Sharing the kinetic energy among the terms of the potential −0.25/√r + 0.25√r + r³ in four dimensions

In the continuum in four dimensions, H = −∇² + V(r) (ħ = 1, mass ½), with V(r) = −0.25/√r + 0.25√r + r³. Bound the lowest level E for ℓ = 0, ℓ = 2 and ℓ = 4 by splitting H into three one-term problems. Errors, in brackets, are relative to the kinetic energy.

Bounds are rounded outwards (lower ones down, upper ones up), and the scaled levels ε are rounded down. Errors come from the printed numbers.

Give each term a share x of T = −∇². The lowest level of a sum is at least the sum of the lowest levels, which by scaling are 0.25^(4/3) ε/x^(1/3) for −0.25/√r, 0.25^(4/5) x^(1/5) ε for 0.25√r and x^(3/5) ε for r³. Each ε is the level for coefficients of unit size. It depends on λ, where the centrifugal term is (λ² − ¼)/r². Validated node counts bound ε from below. The best shares make ⟨T⟩ equal in the pieces' own ground states. Next, λ²/r² can have its own shares y, so that a piece's kinetic part is proportional to x(−d²/dr² − 1/(4r²)) + yλ²/r², and its own λ is λ√(y/x). The best y make the pieces agree on ⟨1/r²⟩ too. Moments are uncertified, as is a piece's slack, which is its energy in the true state minus its lowest level. Errors are measured from the middle of the true level's interval.

For ℓ = 0, λ = 1, and the true level has 4.798661 < E < 4.798662, ⟨T⟩ ≈ 2.93 and ⟨1/r²⟩ ≈ 1.41. With ε = −0.34284, 2.08626 and 4.78991, equal shares give −0.078 + 0.552 + 2.478, or E ≥ 2.95 (63%), and ⟨T⟩ ≈ 0.0779, 0.331 and 4.46. Shares 0.022, 0.0219 and 0.9561 give −0.19270 + 0.32049 + 4.66261, or E ≥ 4.7904 (0.28%), with ⟨T⟩ ≈ 2.92, 2.93 and 2.93, and ⟨1/r²⟩ ≈ 1.80, 1.62 and 1.40. With both kinds of share:
term | x | y | own λ | ε | level | ⟨1/r²⟩ | share of slack
−0.25/√r | 0.011 | 0.033 | 1.7321 | −0.267438 | −0.189385 | 1.41 | 61%
0.25√r | 0.016 | 0.0285 | 1.3346 | 2.23299 | 0.322153 | 1.41 | 36%
r³ | 0.973 | 0.9385 | 0.98211 | 4.74085 | 4.663628 | 1.41 | 3%
This sums to E ≥ 4.7963 (0.081%), so y removes 71% of the error. The radial function exp(−½(r/b)²) has ⟨H⟩ ≈ 2/b² − 0.229766/√b + 0.283251√b + 3.32335b³. At b = 0.826 that is 2.9314 − 0.2528 + 0.2574 + 1.8729, so E ≤ 4.809 (0.35%). The radial function exp(−½(r/b)^2.2) has ⟨H⟩ ≈ 2.3805/b² − 0.238302/√b + 0.272359√b + 2.542342b³. At b = 0.902 that is 2.925871 − 0.250914 + 0.258669 + 1.865751, so E ≤ 4.79938 (0.025%).

For ℓ = 2, λ = 3, and the true level has 10.792949 < E < 10.792950, ⟨T⟩ ≈ 6.47 and ⟨1/r²⟩ ≈ 0.526. With ε = −0.200595, 2.81186 and 10.6924, equal shares give −0.046 + 0.745 + 5.531, or E ≥ 6.23 (71%), and ⟨T⟩ ≈ 0.0456, 0.447 and 9.96. Shares 0.00811, 0.0118 and 0.98009 give −0.15724 + 0.38170 + 10.56416, or E ≥ 10.7886 (0.067%), with ⟨T⟩ ≈ 6.46, 6.47 and 6.47, and ⟨1/r²⟩ ≈ 0.596, 0.568 and 0.525. With both kinds of share:
term | x | y | own λ | ε | level | ⟨1/r²⟩
−0.25/√r | 0.0031 | 0.00981 | 5.3367 | −0.143881 | −0.155407 | 0.526
0.25√r | 0.0072 | 0.0136 | 4.1231 | 3.11887 | 0.383545 | 0.525
r³ | 0.9897 | 0.97659 | 2.9801 | 10.6301 | 10.564270 | 0.526
This sums to E ≥ 10.79240 (0.0085%), so y removes 87% of the error. The radial function r² exp(−½(r/b)^2.2) has ⟨H⟩ ≈ 5.0122509/b² − 0.19424/√b + 0.32707√b + 6.19426b³. At b = 0.88 that is 6.472431 − 0.207061 + 0.306819 + 4.221215, so E ≤ 10.79341 (0.0071%).

For ℓ = 4, λ = 5, and the true level has 17.361339 < E < 17.361340, ⟨T⟩ ≈ 10.4 and ⟨1/r²⟩ ≈ 0.340. With ε = −0.149577, 3.33036 and 17.2122, equal shares give −0.03 + 0.88 + 8.90, or E ≥ 9.7 (74%), and ⟨T⟩ ≈ 0.0340, 0.529 and 16.0. Shares 0.00456, 0.00807 and 0.98737 give −0.14206 + 0.41900 + 17.08143, or E ≥ 17.3583 (0.029%), with ⟨T⟩ ≈ 10.4, 10.4 and 10.4, and ⟨1/r²⟩ ≈ 0.370, 0.358 and 0.340. With both kinds of share:
term | x | y | own λ | ε | level | ⟨1/r²⟩
−0.25/√r | 0.0016 | 0.00517 | 8.9878 | −0.104591 | −0.140834 | 0.340
0.25√r | 0.0046 | 0.00887 | 6.9431 | 3.7387 | 0.420363 | 0.340
r³ | 0.9938 | 0.98596 | 4.9802 | 17.1454 | 17.081540 | 0.340
This sums to E ≥ 17.36106 (0.0027%), so y removes 91% of the error. The radial function r⁴ exp(−½(r/b)^2.2) has ⟨H⟩ ≈ 7.768373/b² − 0.174626/√b + 0.361647√b + 10.554136b³. At b = 0.865 that is 10.382402 − 0.187759 + 0.336351 + 6.830791, so E ≤ 17.36179 (0.0043%).